Four bosons in a double well, in one dimension

Four bosons (ħ = m = 1) move in the continuum on the whole line, in the potential v(x) = −6 exp(−(x + 1.5)²) − 5 exp(−(x − 1.5)²). They have the Gaussian repulsion w(r) = 0.5 exp(−4r²). E is the lowest level, and E′ the second level.

Bounds, including those on v, orbital energies and Onsager's cost, are rounded outwards (lower ones down, upper ones up). Gaps and the percentage recovered come from the printed numbers.

Cutting the line at ±5 with Neumann conditions can only lower E, and v ≥ −0.001 outside. With one, two, three or four particles out there, their repulsion dropped and the rest bounded as below, the energy is at least −12.661 − 0.001 = −12.662, −8.682 − 2 × 0.001 = −8.684, −4.465 − 3 × 0.001 = −4.468 or −4 × 0.001 = −0.004. So a lower bound for |x| < 5 holds on the whole line, up to −12.662.

Inside the cuts, orbitals 1 to 8 have energies of at least −4.465, −3.619, −1.898, −1.274, −0.253, 0.081, 0.323, 0.807. Dropping w gives E ≥ −4 × 4.465 = −17.860.

Onsager: w is positive definite, so the four particles with countercharges 2.3 and 0.1 at −1.5 and 1.5 have energy ≥ 0, self-terms included. In place of their repulsion, v gains 2.3w(|x + 1.5|) + 0.1w(|x − 1.5|), at a cost of ½(4 + 2.3² + 0.1²)w(0) + 0.23w(3) ≤ 2.326. The new levels inside the cuts give E ≥ −4 × 3.756 − 2.326 = −17.350, recovering 35% of w's effect (about 1.45).

A preliminary trial state gives E ≤ −16.4. Bazley's inequality w ≥ P[P(w + c)⁻¹P]⁻¹P − c holds for any projection P and shift c > 0. If P keeps the orbital products with energy under the cutoff −16.4 + 6c, all others stay at or above −16.4, and a finite matrix gives the bound. Projected singly, the pairs in the orbitals (1,1,1,1), even or odd under exchange, would trade means for harmonic means:
pair | number | ⟨w⟩ | 1/⟨1/(w + 0.15)⟩ − 0.15
(1,1) even | 6 | 0.252 | 0.161
First order is about −17.860 + 6 × 0.252 ≈ −16.348. The cutoff −15.5 keeps three states and gives −16.893. The best trial state's main configurations in the first eight orbitals have these uncertified weights.
orbitals | energy | in that matrix's lowest state | in the best trial state (hard-wall orbitals)
(1,1,1,1) | −4 × 4.465 = −17.860 | 0.9955 | 0.9199
(1,1,1,2) | −3 × 4.465 − 3.619 = −17.014 | 0.0045 | 0.0697
(1,1,1,5) | −3 × 4.465 − 0.253 = −13.648 | left out | 0.0048
(1,1,1,4) | −3 × 4.465 − 1.274 = −14.669 | left out | 0.0012
(1,1,3,3) | −2 × 4.465 − 2 × 1.898 = −12.726 | left out | 0.0012
(1,1,1,8) | −3 × 4.465 + 0.807 = −12.588 | left out | 0.0008
(1,1,1,6) | −3 × 4.465 + 0.081 = −13.314 | left out | 0.0005
all others | – | under 0.0005 | 0.0019

Rayleigh–Ritz with walls at ±5 gives upper bounds, and gaps are relative to w's effect, 1.45.
c | cutoff | Neumann states | lower | upper | gap | time
0.15 | −15.5 | 3 | −16.90 | −16.36 | 37% | 50 ms
0.5 | −13.4 | 11 | −16.60 | −16.38 | 15% | 50 ms
1 | −10.4 | 43 | −16.474 | −16.401 | 5.0% | 60 ms
2 | −4.4 | 277 | −16.426 | −16.408 | 1.2% | 0.14 s
3 | 1.6 | 988 | −16.4143 | −16.4091 | 0.36% | 0.71 s
So −16.4143 ≤ E ≤ −16.4091. Removing particles in turn leaves three particles in [−12.65931, −12.65840], costing 3.74979 to 3.75590, then two particles in [−8.68113, −8.68109], costing 3.97727 to 3.97822, then one particle in [−4.46405, −4.46404], costing 4.21704 to 4.21709.

The same method encloses the other states.
state | bound without w (inside the cuts) | main orbitals and weight | lower | upper | minus E
second level | −17.014 | (1,1,1,2), 92% | −16.2672 | −16.2639 | [0.1419, 0.1504]
third level | −16.168 | (1,1,2,2), over 99% | −15.6811 | −15.6789 | [0.7280, 0.7354]

Other repulsions give:
w | E | E′ − E
0.05 exp(−4r²) | [−17.70593, −17.70567] | [0.77053, 0.77093]
0.125 exp(−4r²) | [−17.4834, −17.4819] | [0.65886, 0.66112]
0.25 exp(−4r²) | [−17.1199, −17.1144] | [0.4756, 0.4839]
0.75 exp(−4r²) | [−15.954, −15.933] | [0.204, 0.257]